The scattering length of the tail 1/r⁸ + 4/r¹⁰ outside a hard core in the s wave, bounded by its Born series

In the continuum in three dimensions, H = −∇² + g v(r) (ħ = 1, mass ½), with v(r) = 1/r⁸ + 4/r¹⁰ outside a hard core at r = 1, where the wavefunction vanishes. At zero energy and ℓ = 0 the radial function R approaches 1 − a/r. How tightly do N Born terms confine a at g = −17.4 and g = 120, and what changes with ℓ = 1?

Bounds are rounded outwards (lower ones down, upper ones up), as is the limit on the eigenvalues x, but coefficients in formulas go to the nearest. Percentages, except shares of μ, come from the printed numbers.

Expand r R = Σ(−g)ⁿfₙ from the free solution f₀ = r − 1. Later orders are bounded and solve −fₙ₊₁″ = v fₙ with fₙ₊₁(1) = 0. Then a = 1 + m₀g − m₁g² + m₂g³ − …, with mₙ = fₙ₊₁(∞).

v f₀ = 1/r⁷ − 1/r⁸ + 4/r⁹ − 4/r¹⁰
f₁ = 8/315 − 1/(30r⁵) + 1/(42r⁶) − 1/(14r⁷) + 1/(18r⁸)
m₀ = 8/315 ≈ 0.02539683
v f₁ = 8/(315r⁸) + 32/(315r¹⁰) − 1/(30r¹³) + 1/(42r¹⁴) − 43/(210r¹⁵) + 19/(126r¹⁶) − 2/(7r¹⁷) + 2/(9r¹⁸)
f₂ = 21907/19297278 − 4/(6615r⁶) − 4/(2835r⁸) + 1/(3960r¹¹) − 1/(6552r¹²) + 43/(38220r¹³) − 19/(26460r¹⁴) + 1/(840r¹⁵) − 1/(1224r¹⁶)
m₁ = 21907/19297278 ≈ 0.001135238
m₂ ≈ 0.00005827763, m₃ ≈ 3.052080×10⁻⁶, m₄ ≈ 1.604342×10⁻⁷, m₅ ≈ 8.439546×10⁻⁹, m₆ ≈ 4.440251×10⁻¹⁰

These are moments of a positive measure μ on the eigenvalues x of the Birman–Schwinger kernel K = √v (−∇²)⁻¹ √v, and a − 1 = ∫ g dμ/(1 + gx). Here Tr K = 5/63 ≈ 0.079365 and Tr K² = 25643/8771490 ≈ 0.0029234, which exceeds each x², so 0 < x < 1/18.4. For g > −18.4, Jensen's inequality for dμ shows that 1 + (8g/315)/(1 + 0.0447000g) is below a for repulsion and above it for attraction. For x dμ it gives a ≤ 1 + 8g/315 − 0.00113524g²/(1 + 0.0513352g). For (1 − 18.4x)dμ, whose mean is (m₁ − 18.4m₂)/(m₀ − 18.4m₁) ≈ 0.0139581, it gives a ≥ 1 + 0.00606650g/(1 + 0.0139581g) + 0.0193303g/(1 + 5g/92). With m₀m₂ − m₁² ≈ 1.9130×10⁻⁷, m₀m₃ − m₁m₂ ≈ 1.1354×10⁻⁸ and m₁m₃ − m₂² ≈ 6.8555×10⁻¹¹, the two-point Gauss rule sharpens the first formula to 1 + (8g/315 + 0.000372118g²)/(1 + 0.0593521g + 0.000358358g²). Decimals are shown rounded, while these formulas, the Born sums and the bounds use unrounded ones. The tables use such rules for N moments, fixing nodes at the ends of the range as needed (Radau, Lobatto), and gaps are relative to a − 1 as found by direct integration.

At g = −17.4 the sector has no bound state, since 17.4 < 18.4:
N | Born sum | lower | upper | gap
1 | 0.5581 | −7.14 | 0.56 | 175%
2 | 0.2144 | −5.77 | −0.98 | 109%
3 | −0.09262 | −5.33 | −2.66 | 61%
4 | −0.3724 | −4.97 | −3.345 | 37%
5 | −0.6283 | −3.96 | −3.3963 | 13%
6 | −0.8625 | −3.451 | −3.399586 | 1.2%
7 | −1.077 | −3.4013 | −3.3996827 | 0.037%
Direct integration (uncertified) gives −3.3996858, so the four-term sum misses by 69% and the Gauss rule by 1.2%.

At g = 120 the series diverges, its radius being below m₀/m₁ ≈ 22.37:
N | Born sum | lower | upper | gap
1 | 4.048 | 1.405 | 4.05 | 408%
2 | −12.30 | 1.478 | 1.875 | 61%
3 | 88.40 | 1.580 | 1.765 | 29%
4 | −544.5 | 1.632 | 1.719 | 13%
5 | 3448 | 1.636 | 1.6533 | 2.7%
6 | −21750 | 1.64827 | 1.6524 | 0.64%
7 | 137300 | 1.64836 | 1.648887 | 0.081%
Direct integration (uncertified) gives 1.648801, so the upper bound has 81% of the slack at N = 4.

With ℓ = 1, R approaches r − a/r², r²R = Σ(−g)ⁿfₙ, f₀ = r³ − 1 and −fₙ₊₁″ + 2fₙ₊₁′/r = v fₙ with fₙ₊₁(1) = 0:
v f₀ = 1/r⁵ + 4/r⁷ − 1/r⁸ − 4/r¹⁰
f₁ = 136/1485 − 1/(18r³) − 1/(10r⁵) + 1/(54r⁶) + 1/(22r⁸)
m₀ = 136/1485 ≈ 0.09158249
m₁ ≈ 0.002532168, m₂ ≈ 0.00009510587, m₃ ≈ 3.723689×10⁻⁶
Now Tr K = 19/297 ≈ 0.063973 and Tr K² ≈ 0.0016862, so 0 < x < 1/24. For g > −24, 1 + 0.0382477g/(1 + 0.00810203g) + 0.0533348g/(1 + g/24) ≤ a ≤ 1 + 136g/1485 − 0.00253217g²/(1 + 0.0375591g). At g = −17.4 that is −3.15 ≤ a ≤ −2.80, around the integrated −2.955, a gap of 8.8% instead of 61%. The Gauss rule 1 + (136g/1485 + 0.00146087g²)/(1 + 0.0436005g + 0.000167039g²) gives a ≤ −2.943. Numerically, the largest x is 1/25.27 instead of 1/19.01, and its share of μ 65% instead of 82%.